Raising a lower bound for paired electrons, a few operators at a time: 8 electrons in 7 orbitals of selenoformaldehyde with the three bonds at C each 40° out of plane

Selenoformaldehyde (CH₂Se, SMILES C=[Se]), with the three bonds at C each 40° out of plane. Its heavy atoms lie in the xy plane. Bond lengths in Å: C–Se 1.74; C–H3 1.08. We keep 8 electrons in 7 localized RHF/def2-SVP orbitals, and freeze the other 34. Filled in the mean field: 1 = σ(C–Se), 2 = σ(C–H3), 3 = σ′(C–Se), 4 = pz(Se). Empty: 5 = π*(C–Se), 6 = σ*(C–Se), 7 = σ*(C–H3).

We keep only the states in which every orbital is empty or holds a pair (seniority zero), so that each orbital is a pseudospin. Let b_p remove the pair from orbital p, and n_p = b_p†b_p. Operators on different orbitals commute, b_p b_p = 0 and b_p b_p† = 1 − n_p. Then H = Σ ε_p n_p + Σ_(p<q) [V_pq n_p n_q + K_pq (b_p†b_q + b_q†b_p)], where ε is the energy of a pair, V the repulsion of two pairs and K the exchange integral. It is defined by these rounded values, in millihartree, and any others are zero.
ε1 = −6820, ε2 = −6131, ε3 = −5535, ε4 = −4675, ε5 = −5039, ε6 = −4972, ε7 = −4511
V12 = 1606, V13 = 1573, V14 = 1370, V15 = 1555, V16 = 1802, V17 = 1611, V23 = 1548, V24 = 1036, V25 = 1390, V26 = 1472, V27 = 2101, V34 = 1092, V35 = 1317, V36 = 1485, V37 = 1586, V45 = 1272, V46 = 1349, V47 = 981, V56 = 1480, V57 = 1400, V67 = 1480
K12 = 31, K13 = 39, K14 = 18, K15 = 18, K16 = 114, K17 = 21, K23 = 36, K24 = 4, K25 = 26, K26 = 16, K27 = 145, K34 = 10, K35 = 114, K36 = 23, K37 = 27, K45 = 16, K46 = 19, K47 = 1, K56 = 26, K57 = 18, K67 = 18

E₀ is the lowest energy of this H for 4 pairs. Leaving out states can only raise the energy, so a lower bound for this H is not one for the whole active space. ⟨H⟩ is linear in the moments, the expectation values of normal-ordered products. As H is real, we can take the state to be real, so that a product and its adjoint have the same moment. Minimizing ⟨H⟩ over all values of the moments that meet a chosen set of necessary conditions is a semidefinite program, and gives a lower bound (the moment or sum-of-squares hierarchy, or bootstrap).

The conditions that we impose are:
- Products of occupations have the moments of some probability distribution over determinants with 4 pairs. Any other moment has the box bounds ±0.5.
- The square O†O has ⟨O†O⟩ ≥ 0 for every real combination O of the operators in a chosen basis, so that their moment matrix ⟨A†B⟩ is positive semidefinite. The basis can hold products of b, b† and n on up to two orbitals. The matrix has a block for each change in the number of pairs: b (with nb), b† (with nb†), b†b (with 1, n and nn), bb and b†b†. A moment enters the program when it first appears in H or in a condition, so a larger basis can bring new unknowns. So we test a candidate on the known part of its matrix, leaving out the operators whose products with it are new moments.

This H is small enough to diagonalize, so we do that first. To make a trial state, we take the main kets of the exact lowest state, and optimize and round their amplitudes. This trial state, which we don't normalize, gives an upper bound. Its kets list the orbitals that hold a pair.
ψ = 200|1 2 3 4⟩ − 43|1 2 4 5⟩ − 18|1 3 4 7⟩ − 14|2 3 4 6⟩ − 6|1 2 3 5⟩ + 4|1 4 5 7⟩ − 3|1 3 4 5⟩ − 3|1 2 3 6⟩ − 3|1 2 4 6⟩ + 3|2 4 5 6⟩ − 3|1 2 4 7⟩ − |2 3 4 7⟩ + |3 4 6 7⟩
Its energy is U ≈ −14983.244, and its correlation energy, counted from its first ket, is 47. The orbitals hold 1.99, 1.98, 1.91, 2.00, 0.09, 0.01 and 0.02 electrons. By the gap we mean U minus the lower bound, and by a gain or loss a rise or fall of the lower bound. We also use E₀ to judge our progress and decide when to stop.

We start with these operators in the basis:
Block b†: b1†, b2†, b3†, b4†, b5†, b6†, b7†
The bound is then −15036.3.

At each step we look for single operators or small groups that would rule out the current minimizer, and shortlist them, mainly by cheap estimates that use ψ. We try each candidate by solving again, and keep the one that raises the bound most per operator. Those that we show or work through are picked afterwards: the winner, and a sample that favours large gains and violations. Choices are made before rounding, and ties or very near ties are broken arbitrarily. Gains, losses and computed bounds follow from the rounded gaps, so a very small gain or loss shows as zero. Moments, matrix entries, weights and other diagnostics are each rounded from unrounded values, so they can disagree in the last digits, or show as zero when small. Numbers are computed in floating point unless they are called proved. Proved bounds are rounded outwards, and the windows between them come from the printed numbers, as do percentages. By the minimizer we mean the optimal moments, taken near their analytic centre if they aren't unique.

The dual solution is a certificate: it writes ⟨H⟩ as the bound plus nonnegative terms, such as weighted squares. A term's slack is its value in ψ, so the slacks add up to the gap and show where the bound, or ψ, falls short. In a tight certificate, an operator's square can therefore have a large weight only if the operator nearly annihilates ψ. A certificate's split into squares isn't unique, so squares that we quote in different places can come from different splits. In tables, O combines the new operators, and perhaps some already in the basis, so that its square has a negative average at the minimizer.

Step 1. The gap is 53.1. We try 22 candidates, and show 9.
Terms with most slack, taking at most one from each block: the square of b2† + 0.73 b1† + 0.6 b7† + 0.57 b5† + … with weight 45 has 31; 19(0.5 + ⟨b5†b6⟩) has 10.
The off-diagonal moments that lower the minimizer's energy most, relative to ψ, are ⟨b5†b6⟩ = −0.5 (0.00 in ψ; coefficient 52 in ⟨H⟩, counting every term with this moment), ⟨b6†b7⟩ = −0.5 (0.00 in ψ; coefficient 36 in ⟨H⟩), ⟨b5†b7⟩ = −0.47 (0.00 in ψ; coefficient 36 in ⟨H⟩) and ⟨b2†b7⟩ = −0.119 (−0.089 in ψ; coefficient 290 in ⟨H⟩).
add | O | ⟨O†O⟩ | in ψ | gain
n5, b5†b6 | n5 + b5†b6 | −0.95 | 0.057 | 18.8
b6†b5, n6 | b6†b5 + n6 | −0.95 | 0.057 | 18.8
b7†b6, n7 | b7†b6 + n7 | −1.0 | 0.01 | 13.0
b5, b6 | b5 + b6 | −0.95 | 0.057 | 18.8
b5, b6, b7 | b5 + b6 + b7 | −2.9 | 0.08 | 41.9
n6b5† | n6b5† + 0.4 b6† | −0.24 | 0.17 | 17.9
n5b7† | n5b7† + 0.4 b5† | −0.18 | 0.20 | 4.6
n7b5† | n7b5† + 0.4 b7† | −0.22 | 0.17 | 8.9
n6b7†, n7b6† | n6b7† + n7b6† | −1.0 | 0.01 | 13.0
We keep n6b5†. The new certificate has n6b5† in the square of n6b5† + 0.05 b6†, with weight 381, and its cross terms with n6b5† supply 39 of the coefficient 52 of ⟨b5†b6⟩ in ⟨H⟩.

Step 2. The gap is 35.2. We try 22 candidates, and show 10.
Terms with most slack: 27(0.5 + ⟨b6†b7⟩) has 14; 19(0.5 + ⟨b5†b7⟩) has 10; the square of b2† + 0.79 n6b5† + 0.75 b1† + 0.53 b3† + … with weight 283 has 4.4.
Off the diagonal, the energy is lowered most by ⟨b5†b7⟩ = −0.5 (0.00 in ψ; coefficient 36 in ⟨H⟩), ⟨b6†b7⟩ = −0.5 (0.00 in ψ; coefficient 36 in ⟨H⟩), ⟨b2†b7⟩ = −0.120 (−0.089 in ψ; coefficient 290 in ⟨H⟩) and ⟨b1†b6⟩ = −0.083 (−0.069 in ψ; coefficient 228 in ⟨H⟩).
The minimizer has ⟨b6†b7⟩ = −0.5 (0.00 in ψ; coefficient 36 in ⟨H⟩), ⟨n6⟩ = 0.00, ⟨n7⟩ = 0 and ⟨n6n7⟩ = 0. For O = n6 + b6†b7,
⟨O†O⟩ = ⟨n6⟩ + [⟨n7⟩ − ⟨n6n7⟩] + 2⟨b6†b7⟩ = 0.00 + 0.00 − 1.00 = −1.00, against 0.01 in ψ.
Adding n6 and b6†b7 would constrain ⟨b6†b7⟩, whose box-bound term has slack 13.5. They gain 13.5.
Other candidates:
add | O | ⟨O†O⟩ | in ψ | gain
b6†b5, n6, b6†b7 | b6†b7 + 0.7 b6†b5 + 0.7 n6 | −1.5 | 0.04 | 23.6
b7†b6, n7 | b7†b6 + n7 | −1.0 | 0.01 | 13.5
b5, b6, b7 | b7 + 0.7 b5 + 0.7 b6 | −1.4 | 0.04 | 24.0
b6, b7 | b6 + b7 | −1.0 | 0.01 | 13.5
n7b2† | n7b2† + 0.1 b7† | −0.014 | 0.0001 | 5.1
n5b7† | n5b7† + 0.4 b5† | −0.19 | 0.20 | 5.1
n6b7† | n6b7† + 0.4 b6† | −0.24 | 0.16 | 11.7
n6b7†, n7b6† | n6b7† + n7b6† | −1.0 | 0.01 | 13.5
n7b6† | n7b6† + 0.4 b7† | −0.24 | 0.17 | 13.3
We keep n7b6†. The new certificate has n7b6† in the square of n7b6† + 0.03 b7† + …, with weight 529, and its cross terms with n7b6† supply 27 of the coefficient 36 of ⟨b6†b7⟩ in ⟨H⟩.

Step 3. The gap is 21.92. We try 21 candidates.
Off the diagonal, the energy is lowered most by ⟨b5†b7⟩ = −0.5 (0.00 in ψ; coefficient 36 in ⟨H⟩), ⟨b2†b7⟩ = −0.12 (−0.09 in ψ; coefficient 290 in ⟨H⟩), ⟨b1†b6⟩ = −0.089 (−0.069 in ψ; coefficient 228 in ⟨H⟩) and ⟨b5†b6⟩ = −0.05 (0.00 in ψ; coefficient 52 in ⟨H⟩).
As a check, we then solve for each operator not yet in block b†, with these gains: n1b2† → 0.00; n2b1† → 0.00; n1b3† → 0.00; n3b1† → 0.00; n1b4† → 0.00; n4b1† → 0.00; n1b5† → 0.17; n5b1† → 0.13; n1b6† → 0.03; n6b1† → 0.45; n1b7† → 0.00; n7b1† → 0.00; n2b3† → 0.00; n3b2† → 0.00; n2b4† → 0.00; n4b2† → 0.00; n2b5† → 0.00; n5b2† → 0.00; n2b6† → 0.01; n6b2† → 0.27; n2b7† → 0.01; n7b2† → 3.74; n3b4† → 0.00; n4b3† → 0.00; n3b5† → 0.00; n5b3† → 0.00; n3b6† → 0.00; n6b3† → 0.13; n3b7† → 0.00; n7b3† → 1.33; n4b5† → 0.00; n5b4† → 0.00; n4b6† → 0.00; n6b4† → 0.18; n4b7† → 0.00; n7b4† → 0.08; n5b6† → 0.93; n5b7† → 4.71; n7b5† → 9.27; n6b7† → 0.25.
The best of these is also the best of our candidates. We keep n7b5†.

If a square averages to −v at the minimizer, forcing it up to zero should raise the bound by about kv²/2, where k is its stiffness. A new operator often gains more than that, since it allows other squares too. One extra solve gives the stiffness of every square: 1/k = gᵀ(∇²Φ)⁻¹g, where g is the gradient of that average with respect to the independent moments, and Φ = −μ Σ log det is the interior-point solver's barrier, summed over the blocks and scalar inequalities, at the central path's point with μ = gap/200. These estimates can be a poor guide, so we leave them out at steps where box bounds account for much of the gap, and out of a step's table, or its set of worked examples, if that has an estimate far above the gap.

Step 4. The gap is 12.65. We try 20 candidates, and show 9.
Terms with most slack: the square of n7b6† + 0.88 b2† + 0.61 n7b5† + 0.37 b1† + … with weight 268 has 5.7.
(a) The minimizer has ⟨b6†b7⟩ = −0.027 (0.001 in ψ; coefficient 36 in ⟨H⟩), ⟨n6⟩ = 0.003, ⟨n7⟩ = 0.001 and ⟨n6n7⟩ = 0. For O = n6b7† + n7b6†,
⟨O†O⟩ = [⟨n6⟩ − ⟨n6n7⟩] + [⟨n7⟩ − ⟨n6n7⟩] + 2⟨b6†b7⟩ = 0.003 + 0.001 − 0.054 = −0.050, against 0.015 in ψ.
Adding n6b7† would bring in 4 new moments, and give the enlarged matrix the lowest eigenvalue −0.028, whose eigenvector's square has stiffness 1100, which suggests a gain of 0.43. It gains 0.40.
(b) The minimizer has ⟨b2†b7⟩ = −0.13 (−0.09 in ψ; coefficient 290 in ⟨H⟩) and ⟨n2n7⟩ = 0. For O = n7b2† + 0.1 b7†,
⟨O†O⟩ = [⟨n7⟩ − ⟨n2n7⟩] + 0.01[1 − ⟨n7⟩] + 0.2⟨b2†b7⟩ = 0.0010 + 0.0100 − 0.0260 = −0.0150, against 0.0001 in ψ.
Adding n7b2† would bring in 4 new moments, and give eigenvalue −0.026 and stiffness 11000, so we expect 3.7. It gains 3.79.
(c) For O = b2†b7 + 0.1,
⟨O†O⟩ = [⟨n7⟩ − ⟨n2n7⟩] + 0.01 + 0.2⟨b2†b7⟩ = 0.0010 + 0.0100 − 0.0260 = −0.0150, against 0.0002 in ψ.
Adding the constant and b2†b7 would give eigenvalue −0.016 and stiffness 28000, so we expect 3.6. They gain 3.76.
Gains from other candidates: b7†b2 and n7 → 3.79; b2 and b7 → 3.79; n7b3† → 0.16; n6b4† → 0.18; n5b7† → 0.15; b1b6 and b5b6 → 0.91.
We keep n7b2†. To see why n7b2† and b7† go together, note that n7b2†|1 3 4 7⟩ = b7†|1 2 3 4⟩. These kets have amplitudes −18 and 200 in ψ, so they cancel in n7b2† + 0.09 b7†. Its square averages to 0.000016 in ψ, against 0.0080 for n7b2† alone. The new certificate has n7b2† in the square of n7b2† − 0.42 b2† + 0.06 b7† + …, with weight 2516, and its cross terms with n7b2† supply all of the coefficient 290 of ⟨b2†b7⟩ in ⟨H⟩.

Step 5. The gap is 8.86. We try 22 candidates, and show 9.
(a) The minimizer has ⟨b6†b7⟩ = −0.08 (0.00 in ψ; coefficient 36 in ⟨H⟩), ⟨b5†b7⟩ = −0.06 (0.00 in ψ; coefficient 36 in ⟨H⟩), ⟨b5†b6⟩ = −0.05 (0.00 in ψ; coefficient 52 in ⟨H⟩), ⟨n5⟩ = 0.05, ⟨n6⟩ = 0.00 and ⟨n7⟩ = 0.01. For O = b6 + b7 + 0.7 b5,
⟨O†O⟩ = ⟨n6⟩ + ⟨n7⟩ + 0.49⟨n5⟩ + 2⟨b6†b7⟩ + 1.4⟨b5†b6⟩ + 1.4⟨b5†b7⟩ = 0.00 + 0.01 + 0.02 − 0.16 − 0.07 − 0.08 = −0.28, against 0.048 in ψ.
Adding b5, b6 and b7 would give eigenvalue −0.11 and stiffness 1300, so we expect 7.9. They gain 3.58.
(b) The minimizer has ⟨n6n7⟩ = 0. For O = n6b7† + n7b6†,
⟨O†O⟩ = [⟨n6⟩ − ⟨n6n7⟩] + [⟨n7⟩ − ⟨n6n7⟩] + 2⟨b6†b7⟩ = 0.000 + 0.010 − 0.160 = −0.150, against 0.015 in ψ.
Adding n6b7† would bring in 4 new moments, and give eigenvalue −0.083 and stiffness 690, so we expect 2.4. It gains 1.29.
(c) For O = b6 + b7,
⟨O†O⟩ = ⟨n6⟩ + ⟨n7⟩ + 2⟨b6†b7⟩ = 0.000 + 0.010 − 0.160 = −0.150, against 0.015 in ψ.
Adding b6 and b7 would give eigenvalue −0.075 and stiffness 1000, so we expect 2.8. They gain 1.29.
Gains from other candidates: b6†b5, n6 and b6†b7 → 3.31; n6 and b6†b7 → 1.29; b7†b5, b7†b6 and n7 → 3.59; n2b6† → 0.83; n6b4† → 0.18; n5b7† → 0.35.
We keep n6b7†.

Step 6. The gap is 7.57. We try 20 candidates.
Terms with most slack: the square of n6b5† + 0.85 b1† + 0.54 b3† + 0.37 b2† + … with weight 224 has 4.0.
Off the diagonal, the energy is lowered most by ⟨b1†b6⟩ = −0.090 (−0.069 in ψ; coefficient 228 in ⟨H⟩), ⟨b5†b7⟩ = −0.09 (0.00 in ψ; coefficient 36 in ⟨H⟩), ⟨b5†b6⟩ = −0.05 (0.00 in ψ; coefficient 52 in ⟨H⟩) and ⟨b2†b7⟩ = −0.093 (−0.089 in ψ; coefficient 290 in ⟨H⟩).
As a check, we then solve for each operator not yet in block b†, with these gains: n1b2† → 0.00; n2b1† → 0.00; n1b3† → 0.00; n3b1† → 0.00; n1b4† → 0.00; n4b1† → 0.00; n1b5† → 0.19; n5b1† → 0.19; n1b6† → 0.05; n6b1† → 0.37; n1b7† → 0.01; n7b1† → 0.02; n2b3† → 0.00; n3b2† → 0.00; n2b4† → 0.00; n4b2† → 0.00; n2b5† → 1.46; n5b2† → 0.80; n2b6† → 0.03; n6b2† → 0.01; n2b7† → 0.00; n3b4† → 0.00; n4b3† → 0.00; n3b5† → 0.00; n5b3† → 0.00; n3b6† → 0.01; n6b3† → 0.04; n3b7† → 0.01; n7b3† → 0.04; n4b5† → 0.00; n5b4† → 0.00; n4b6† → 0.00; n6b4† → 0.18; n4b7† → 0.00; n7b4† → 0.00; n5b6† → 1.02; n5b7† → 1.44.
The best of these is also the best of our candidates. We keep n2b5†. Note that n2b5†|1 2 3 4⟩ = b5†|1 2 3 4⟩. So this ket of ψ is annihilated by n2b5† − b5†. Its square averages to 0.0077 in ψ, against 0.95 for n2b5† alone. The new certificate has n2b5† in the square of b2† − 0.87 n7b5† − 0.85 n7b2† + 0.73 b5† − 0.71 n2b5† + …, with weight 908.

Step 7. The gap is 6.11. We try 23 candidates, and show 8.
The minimizer has ⟨b5†b6⟩ = −0.0560 (0.00 in ψ; coefficient 52 in ⟨H⟩), ⟨n2⟩ = 0.9916, ⟨n6⟩ = 0.0032, ⟨n2n6⟩ = 0.0027, ⟨n5n6⟩ = 0 and ⟨n2b5†b6⟩ = −0.0499. For O = n6b5† + 0.5 b6† − 0.44 n2b6†,
⟨O†O⟩ = [⟨n6⟩ − ⟨n5n6⟩] + 0.25[1 − ⟨n6⟩] + 0.1936[⟨n2⟩ − ⟨n2n6⟩] + ⟨b5†b6⟩ − 0.88⟨n2b5†b6⟩ − 0.44[⟨n2⟩ − ⟨n2n6⟩] = 0.0032 + 0.2492 + 0.1915 − 0.0560 + 0.0439 − 0.4351 = −0.0033, against 0.011 in ψ.
Adding n2b6† would bring in 4 new moments, and give eigenvalue −0.0039 and stiffness 9400, so we expect 0.07. It gains 0.05.
Other candidates:
add | lowest eigenvector of the enlarged matrix | eigenvalue −v | eigenvector's square in ψ | k | kv²/2 | gain
b7†b3, b7†b5, b7†b6 | 0.7 b7†b6 + 0.7 b7†b5 + 0.2 b7†b3 | −0.055 | 0.0035 | 970 | 1.5 | 1.47
n6b1, n6b5 | 0.7 n6b5 − 0.7 n6b1 | −0.0048 | 0.00053 | 82000 | 0.94 | 0.99
n1b5† | 0.7 n6b5† + 0.4 n1b5† − 0.4 b1† − 0.3 b5† + … | −0.0012 | 0.0016 | 310000 | 0.22 | 0.18
n2b3† | 0.8 n2b3† + 0.4 b3† − 0.2 b2† − 0.2 n7b2† + … | −0.0073 | 0.00094 | 4500 | 0.12 | 0.08
n6b4† | 0.8 n6b4† + 0.5 b4† + 0.05 b6† + … | −0.0023 | 0.0011 | 47000 | 0.12 | 0.18
n5b6† | 0.8 n6b5† + 0.5 n5b6† − 0.08 n7b6† + 0.06 b5† + … | −0.035 | 0.023 | 1000 | 0.61 | 1.04
b1b6, b5b6 | 0.7 b5b6 − 0.7 b1b6 | −0.0048 | 0.00053 | 82000 | 0.94 | 0.99
We keep n5b6†. The new certificate has n5b6† in the square of n6b5† − 0.2 b5† + 0.2 n2b5† + 0.07 n5b6† + …, with weight 271, and its cross terms with n5b6† supply 31 of the coefficient 52 of ⟨b5†b6⟩ in ⟨H⟩.

Step 8. The gap is 5.07. We try 25 candidates, and show 10.
Terms with most slack: the square of b1† + 0.86 n6b5† + 0.74 b3† + 0.65 n7b5† + … with weight 220 has 2.2.
(a) The minimizer has ⟨n5⟩ = 0.0574 (0.045 in ψ), ⟨b1†b6⟩ = −0.090 (−0.069 in ψ; coefficient 228 in ⟨H⟩), ⟨n1⟩ = 0.9916, ⟨n6⟩ = 0.00, ⟨n1n5⟩ = 0.0491 and ⟨n5b1†b6⟩ = −0.005. For O = b1† − 0.6 n5b1† + 0.1 b6†,
⟨O†O⟩ = [1 − ⟨n1⟩] + 0.36[⟨n5⟩ − ⟨n1n5⟩] + 0.01[1 − ⟨n6⟩] − 1.2[⟨n5⟩ − ⟨n1n5⟩] + 0.2⟨b1†b6⟩ − 0.12⟨n5b1†b6⟩ = 0.0084 + 0.0030 + 0.0100 − 0.0100 − 0.0180 + 0.0006 = −0.0060, against 0.0011 in ψ.
Adding n5b1† would bring in 7 new moments, and give eigenvalue −0.0046 and stiffness 200000, so we expect 2.1. It gains 1.58.
(b) The minimizer has ⟨n6⟩ = 0.000 (0.005 in ψ) and ⟨n1n6⟩ = 0.000. For O = b1†b6 + 0.1,
⟨O†O⟩ = [⟨n6⟩ − ⟨n1n6⟩] + 0.01 + 0.2⟨b1†b6⟩ = 0.0000 + 0.0100 − 0.0180 = −0.0080, against 0.0010 in ψ.
Adding the constant and b1†b6 would give eigenvalue −0.0079 and stiffness 67000, so we expect 2.1. They gain 1.67.
(c) For O = n6b1† + 0.1 b6†,
⟨O†O⟩ = [⟨n6⟩ − ⟨n1n6⟩] + 0.01[1 − ⟨n6⟩] + 0.2⟨b1†b6⟩ = 0.0000 + 0.0100 − 0.0180 = −0.0080, against 0.00092 in ψ.
Adding n6b1† would bring in 6 new moments, and give eigenvalue −0.013 and stiffness 26000, so we expect 2.2. It gains 1.67.
Gains from other candidates: n1 and b1†b6 → 1.67; b1 and b6 → 1.55; b3, b7 and n2b5 → 0.22; n2b3† → 0.10; n5b3† → 0.14; n5b7† → 0.16; b1†b5† and b5†b6† → 1.58.
We keep n6b1†. Note that n6b1†|2 3 4 6⟩ = b6†|1 2 3 4⟩. These kets have amplitudes −14 and 200 in ψ, so they cancel in n6b1† + 0.07 b6†. Its square averages to 0.000010 in ψ, against 0.0049 for n6b1† alone. The new certificate has n6b1† in the square of n6b1† − 0.44 b1† + 0.04 b6† + …, with weight 2757, and its cross terms with n6b1† supply 222 of the coefficient 228 of ⟨b1†b6⟩ in ⟨H⟩.

Step 9. The gap is 3.40. We try 22 candidates, and show 11.
(a) The minimizer has ⟨b2†b3⟩ = 0.0075 (0.0043 in ψ; coefficient 72 in ⟨H⟩), ⟨n2⟩ = 0.9916, ⟨n2n3⟩ = 0.9505, ⟨n2n5⟩ = 0.04, ⟨b2†b5⟩ = −0.014 and ⟨n2b3†b5⟩ = −0.205. For O = n2b3† − 0.3 b2† + 0.2 n2b5†,
⟨O†O⟩ = [⟨n2⟩ − ⟨n2n3⟩] + 0.09[1 − ⟨n2⟩] + 0.04[⟨n2⟩ − ⟨n2n5⟩] − 0.6⟨b2†b3⟩ + 0.4⟨n2b3†b5⟩ − 0.12⟨b2†b5⟩ = 0.0411 + 0.0008 + 0.0381 − 0.0045 − 0.0820 + 0.0017 = −0.0048, against 0.00055 in ψ.
Adding n2b3† would bring in 10 new moments, and give eigenvalue −0.0068 and stiffness 4600, so we expect 0.11. It gains 0.08.
(b) The minimizer has ⟨b3†b6⟩ = −0.033 (−0.014 in ψ; coefficient 46 in ⟨H⟩), ⟨n3n6⟩ = 0.0055 (0.0049 in ψ) and ⟨n6⟩ = 0.0055. For O = n6b3† + 0.03 b6†,
⟨O†O⟩ = [⟨n6⟩ − ⟨n3n6⟩] + 0.0009[1 − ⟨n6⟩] + 0.06⟨b3†b6⟩ = 0.00000 + 0.00090 − 0.00198 = −0.00108, against 0.00047 in ψ.
Adding n6b3† would bring in 5 new moments, and give eigenvalue −0.0022 and stiffness 44000, so we expect 0.11. It gains 0.10.
(c) The minimizer has ⟨n5⟩ = 0.051 (0.045 in ψ) and ⟨b4†b6⟩ = −0.040 (−0.014 in ψ; coefficient 38 in ⟨H⟩). For A = b4†, B = n5b4† and C = b6†,
⟨A†A⟩ = 1 − ⟨n4⟩ = 0.0026
⟨A†B⟩ = ⟨n5⟩ − ⟨n4n5⟩ = 0.0026, ⟨B†B⟩ = ⟨n5⟩ − ⟨n4n5⟩ = 0.0026
⟨A†C⟩ = ⟨b4†b6⟩ = −0.040, ⟨B†C⟩ = ⟨n5b4†b6⟩ = −0.002, ⟨C†C⟩ = 1 − ⟨n6⟩ = 0.99
So O = A − 0.7B + 0.04C has ⟨O†O⟩ = −0.0013, against 0.00075 in ψ.
Adding n5b4† would bring in 8 new moments, and give eigenvalue −0.0010 and stiffness 350000, so we expect 0.18. It gains 0.36.
Gains from other candidates: b5†b3, n5 and b5†b6 → 0.62; b7†b3, b7†b5 and b7†b6 → 0.51; b7†b3, b7†b5 and n7 → 0.37; b3, b5 and b6 → 0.53; n2b6† → 0.10; n7b3† → 0.05; n5b7† → 0.17; b2b7 and b3b7 → 0.45.
We keep n5b4†.

Steps 10 to 18, showing only what we keep:
step | gap | add | O | ⟨O†O⟩ | in ψ | gain
10 | 3.04 | n5b3† | b3† − n5b3† + 0.04 b6† | −0.0013 | 0.00089 | 0.28
11 | 2.758 | n5b7† | n5b3† + 0.7 n5b7† + 0.2 b5† | −0.039 | 0.023 | 0.618
12 | 2.140 | b6†b3, b6†b5, n6 | b6†b5 + 0.9 n6 + 0.2 b6†b3 | −0.030 | 0.0067 | 0.628
13 | 1.512 | b6†b7 | b6†b5 + 0.9 b6†b7 + 0.8 n6 + 0.2 b6†b3 | −0.012 | 0.016 | 0.213
14 | 1.299 | n5b2† | b2† − 0.6 n5b2† + 0.1 b7† | −0.0051 | 0.00032 | 0.162
15 | 1.137 | b6†b1 | n6 + 0.6 b6†b7 + 0.1 b6†b1 | −0.0039 | 0.0044 | 0.174
16 | 0.963 | n6b3† | b3† − n5b3† − 0.8 n6b3† + 0.02 b7† | −0.00045 | 0.00019 | 0.180
17 | 0.783 | b6†b2 | b6†b7 + 0.9 b6†b5 + 0.2 b6†b3 + 0.1 b6†b2 | −0.0059 | 0.00085 | 0.190
18 | 0.593 | n6b2† | n6b2† − 0.6 n7b5† + 0.5 b5† − 0.5 n2b5† | −0.00048 | 0.00018 | 0.122

With 20 operators added, the bound is −14983.715 and the gap is 0.471. We stop here to keep the program small.

Gains from completing one block: b†b → 0.238; b → 0.238; b† → 0.166; bb → 0.109; b†b† → 0.066.
Putting every allowed operator into the basis would leave a gap of 0.233.

To see which of the first 17 choices still matter, we take each out of the final basis in turn:
operators | gain when added | loss if removed now
n6b5† | 17.9 | 0.114
n7b6† | 13.3 | 0.006
n7b5† | 9.27 | 0.107
n7b2† | 3.79 | 0.060
n6b7† | 1.29 | 0.441
n2b5† | 1.46 | 0.046
n5b6† | 1.04 | 0.457
n6b1† | 1.67 | 0.154
n5b4† | 0.36 | 0.441
n5b3† | 0.28 | 0.125
n5b7† | 0.618 | 0.211
b6†b3, b6†b5, n6 | 0.628 | 1.379
b6†b7 | 0.213 | 0.629
n5b2† | 0.162 | 0.192
b6†b1 | 0.174 | 0.199
n6b3† | 0.180 | 0.056
b6†b2 | 0.190 | 0.273

The sum-of-squares certificate for the conditions that we chose, rounded to rational numbers and verified in exact arithmetic, proves E₀ ≥ −14983.716. These are some of its main squares:
weight | operator | slack
3702 | n6b2† − 0.49 b2† + 0.12 n7b2† + 0.09 n6b7† + … | 0.078
2794 | n6b1† − 0.43 b1† + 0.04 b6† + 0.03 n6b3† + … | 0.032
1065 | n6b3† − 0.28 b3† + 0.21 n6b5† − 0.2 n5b3† + … | 0.038
961 | b6†b7 + 0.09 b6†b2 + … | 0.026
688 | b1† + 0.07 b6† + 0.03 b3† + 0.03 b4† + … | 0.039
659 | n5b3† − 0.62 b3† + 0.08 b5† + 0.08 n5b2† + … | 0.015
Note that b6†b7|1 3 4 7⟩ = b6†b2|1 2 3 4⟩. These kets have amplitudes −18 and 200 in ψ, so they cancel in b6†b7 + 0.09 b6†b2. Its square averages to 0.00024 in ψ, against 0.0082 for b6†b7 alone.

With the trial state, we have proved −14983.716 ≤ E₀ ≤ −14983.244, a window of 0.472, or 1.0% of ψ's correlation energy. Our earlier diagonalization gave E₀ ≈ −14983.478, so the lower bound is off by 0.238 and the upper by 0.234.